The hyperfine ground state of a copper complex with 22 nuclei

A spin 1/2, S₁, has H = Σ A S₁·I (model values, MHz) with 2 × ³⁵Cl (I = 3/2, A = 40), 4 × ¹H (I = 1/2, A = 30), 2 × ¹⁴N (I = 1, A = 20), 8 × ³⁵Cl (I = 3/2, A = 15), 4 × ¹H (I = 1/2, A = 8), 1 × ³¹P (I = 1/2, A = 6) and 1 × ⁶³Cu (I = 3/2, A = −60). Bound the lowest energy E₀.

Bounds are rounded outwards (lower ones down, upper ones up), term by term in the sums for δ. Errors come from the printed bounds.

E₀ is at least the sum of the minima of H's parts, and for spins a ≤ b a dot product lies between −a(b+1) and ab. Nucleus by nucleus, E₀ ≥ −2×40×(1/2)×(3/2 + 1) − 4×30×(1/2)×(1/2 + 1) − 2×20×(1/2)×(1 + 1) − 8×15×(1/2)×(3/2 + 1) − 4×8×(1/2)×(1/2 + 1) − 6×(1/2)×(1/2 + 1) − 60×(1/2)×(3/2) = −453.5.

Call the groups' total spins S₂ to S₈. A star of bonds has no sign problem, so by Perron–Frobenius the ground state has each at its largest size, K = 2×3/2 = 3 for S₂, 4×1/2 = 2 for S₃, 2×1 = 2 for S₄, 8×3/2 = 12 for S₅, 4×1/2 = 2 for S₆, 1/2 for S₇ and 3/2 for S₈. Lieb–Mattis gives its total spin, S = |3 + 2 + 2 + 12 + 2 + 1/2 − 3/2 − 1/2| = 39/2. The collinear state gives E₀ ≤ −(1/2)×(40×3 + 30×2 + 20×2 + 15×12 + 8×2 + 6×1/2 + 60×3/2) = −254.5, and group by group E₀ ≥ −40×(1/2)×(3 + 1) − 30×(1/2)×(2 + 1) − 20×(1/2)×(2 + 1) − 15×(1/2)×(12 + 1) − 8×(1/2)×(2 + 1) − 6×(1/2)×(1/2 + 1) − 60×(1/2)×(3/2) = −314.

Slice the couplings into nested layers, each with one coupling to a sum of spins S(…):
  10 S₁·S₂ ≥ −10×(1/2)×(3 + 1) = −20
  10 S₁·S(2,3) ≥ −10×(1/2)×(5 + 1) = −30
  5 S₁·S(2,3,4) ≥ −5×(1/2)×(7 + 1) = −20
  7 S₁·S(2,3,4,5) ≥ −7×(1/2)×(19 + 1) = −70
  2 S₁·S(2…6) ≥ −2×(1/2)×(21 + 1) = −22
  6 S₁·S(2…7) ≥ −6×(1/2)×(43/2 + 1) = −67.5
  −60 S₁·S₈ ≥ −60×(1/2)×(3/2) = −45
So E₀ ≥ −274.5.

The negative couplings give at least −45, and the positive ones can be treated better. For spin 1/2 and A > 0 the ground state has every group up and the central spin down, mixed with single flip-flops. Its energy is −ΣAK/2 − δ, where the secular equation reads δ = Σ A²K/(2ΣAK + 2δ − A). Here 2ΣAK = 838 and A²K = 40²×3 = 4800, 30²×2 = 1800, 20²×2 = 800, 15²×12 = 2700, 8²×2 = 128, 6²×1/2 = 18. The right side falls with δ, so upper and lower bounds alternate, starting from half the largest A:
  δ ≤ 20 gives δ ≥ 4800/838 + 1800/848 + 800/858 + 2700/863 + 128/870 + 18/872 ≥ 5.72 + 2.12 + 0.93 + 3.12 + 0.14 + 0.02 = 12.05
  δ ≥ 12.05 gives δ ≤ 4800/822.1 + 1800/832.1 + 800/842.1 + 2700/847.1 + 128/854.1 + 18/856.1 ≤ 5.84 + 2.17 + 0.96 + 3.19 + 0.15 + 0.03 = 12.34
  δ ≤ 12.34 gives δ ≥ 4800/822.68 + 1800/832.68 + 800/842.68 + 2700/847.68 + 128/854.68 + 18/856.68 ≥ 5.834 + 2.161 + 0.949 + 3.185 + 0.149 + 0.021 = 12.299
  δ ≥ 12.299 gives δ ≤ 4800/822.598 + 1800/832.598 + 800/842.598 + 2700/847.598 + 128/854.598 + 18/856.598 ≤ 5.836 + 2.162 + 0.95 + 3.186 + 0.15 + 0.022 = 12.306
So E₀ ≥ −45 − (838/4 + 12.306) = −266.806.

From above, couple spins of sizes a and b to c (a ⊗ b → c), step by step. In a coupled state Sᵢ acts as gᵢS(X) (projection theorem), with g = 1 at first. Joining X to Y adds the energy G times the product S(X)·S(Y), where G = Σ A gᵢgⱼ over the bonds between them:
  Align S(1,8) to 2: g = 1/4 for spin 1/2 and 3/4 for spin 3/2, inner bonds −60×0.75 = −45.
  Align S(2,3,4,5) to 19: g = 2/19 for spin 2, 3/19 for spin 3 and 12/19 for spin 12.
  Align S(6,7) to 5/2: g = 1/5 for spin 1/2 and 4/5 for spin 2.
  S(1,8) with S(2,3,4,5), 2 ⊗ 19 → 17: product (306 − 6 − 380)/2 = −40, G = 40×(3/19)×(1/4) + 30×(2/19)×(1/4) + 20×(2/19)×(1/4) + 15×(1/4)×(12/19) = 100/19, energy −4000/19; g scales by (6 − 40)/306 = −1/9 and 10/9.
  S(1…5,8) with S(6,7), 17 ⊗ 5/2 → 39/2: product (399.75 − 306 − 8.75)/2 = 42.5, G = 8×(−1/36)×(4/5) + 6×(−1/36)×(1/5) = −19/90, energy −323/36.
So E₀ ≤ −45 − 4000/19 − 323/36 < −264.49, with S = 39/2.

Diagonalizing 258 states certifies −266.64 ≤ E₀ ≤ −266.63 MHz. Measured from the upper end, and relative to the 12.13 that it gains below the collinear state, the errors are 1541% for nuclei, 391% for groups, 65% for layers, 1.5% for δ and 18% for the coupled state. At total Sᶻ = 39/2, ⟨Sᶻ⟩ ≈ −0.470 for S₁, 2.958 for S₂, 1.981 for S₃, 1.990 for S₄, 11.961 for S₅, 1.998 for S₆, 0.500 for S₇ and −1.418 for S₈.